Extinction rate of an epidemic with a latent stage

Each site of an infinite chain is empty (0) or holds a particle (exposed, E, or infectious, I). Strings of adjacent sites change as follows:
I → 0 at rate 1
E → I at rate 0.75
I0 → IE and 0I → EI at rate 0.25 each
II → 00 at rate 1.5
Bound the gap α above the empty state: the supremum of the rates at which the mean particle number decays exponentially from every finite start.

Bounds are rounded outwards (lower ones down, upper ones up). Percentages come from the printed bounds.

Let [w] count the occurrences of a pattern w, with * for any site, and let a prime denote the expected rate of change. Empty sites can be eliminated, as in [E0] = [E] − [EE] − [EI]. Then
[E]′ = −0.75[E] + 0.5[I] − 0.25[EI] − 0.25[IE] − 0.5[II]
[I]′ = 0.75[E] − [I] − 3[II]
[EE]′ = −1.5[EE] + 0.25[E*I] − 0.25[EEI] − 0.25[EII] + 0.25[I*E] − 0.25[IEE] − 0.25[IIE]
[EI]′ = 0.25[I] + 0.75[EE] − 2[EI] − 0.25[II] − 1.5[EII] + 0.25[I*I] − 0.25[IEI] − 0.25[III]
[IE]′ = 0.25[I] + 0.75[EE] − 2[IE] − 0.25[II] + 0.25[I*I] − 0.25[IEI] − 1.5[IIE] − 0.25[III]
[II]′ = 0.75[EI] + 0.75[IE] − 3.5[II] − 3[III]

Lower bounds. These equations need not close. It is enough to find a combination F, at least a multiple of the particle number, with F′ ≤ −γF in every finite configuration; then α ≥ γ.
- F = 3[E] + 2[I] has F′ = −0.75[E] − 0.5[I] − 0.75[EI] − 0.75[IE] − 7.5[II]. On the configurations E, I, EE, EI, IE, II, −F′/F is 0.25, 0.25, 0.25, 0.40, 0.40, 2.13. In general −F′ − 0.25F = 0.75[EI] + 0.75[IE] + 7.5[II] ≥ 0, so α ≥ 0.25.
- F = 50[E] + 27[I] − 19[EE] − 15[EI] − 15[IE] − 16[II] = 31[E] + 11[I] + 15[0E] + 16[0I] + 4[E0] + 5[EI] has F′ = −17.25[E] − 9.5[I] + 6[EE] + 5.5[EI] + 5.5[IE] − 42.5[II] − 4.75[E*I] + 4.75[EEI] + 27.25[EII] − 4.75[I*E] − 7.5[I*I] + 4.75[IEE] + 7.5[IEI] + 27.25[IIE] + 55.5[III]. On the configurations E, I, EE, EI, IE, II, −F′/F is 0.35, 0.35, 0.35, 0.34, 0.34, 1.62. In general −F′ − 0.33F = 0.24[I] + 0.55[0E] + 0.35[0I] + 0.2[E0] + 1.02[EE] + 0.13[II] + 25.5[0II] + 4.75[E0I] + 3[EII] + 4.75[I0E] + 7.5[I0I] + 22.5[II0] ≥ 0, so α ≥ 0.33.

Upper bounds. Ending the process once its particles span more than 2 sites only speeds the decay. The shapes E, I, EE, EI, IE, II then have the generator G = [[−0.75,0.75,0,0,0,0], [0,−1.5,0,0.25,0.25,0], [0,0,−1.5,0.75,0.75,0], [1,0,0,−2,0,0.75], [1,0,0,0,−2,0.75], [0,2,0,0,0,−4]]. The vector f = (49, 18, 54, 37, 37, 10) has −Gf = (23.25, 8.5, 25.5, 17.5, 17.5, 4) ≤ 0.475f, so α ≤ 0.475. Widths 1, 2, 3, 5, 7 with f optimized give 0.750, 0.474, 0.407, 0.3863, 0.38445 (the last in 2 s).

An F with F′ ≥ −γF likewise gives α ≤ γ. Linear programs over the patterns up to each length, verified in integers, give:
length | α ≥ | α ≤ | seconds
1 | 0.250 | 4.00 | 0.2
2 | 0.346 | 0.563 | 0.2
3 | 0.3813 | 0.416 | 0.2
4 | 0.38393 | 0.3924 | 0.7
5 | 0.38423 | 0.3866 | 10

So 0.38423 ≤ α ≤ 0.38445, a width of 0.057% of the upper bound. Counts of single sites reach 65% of the upper bound.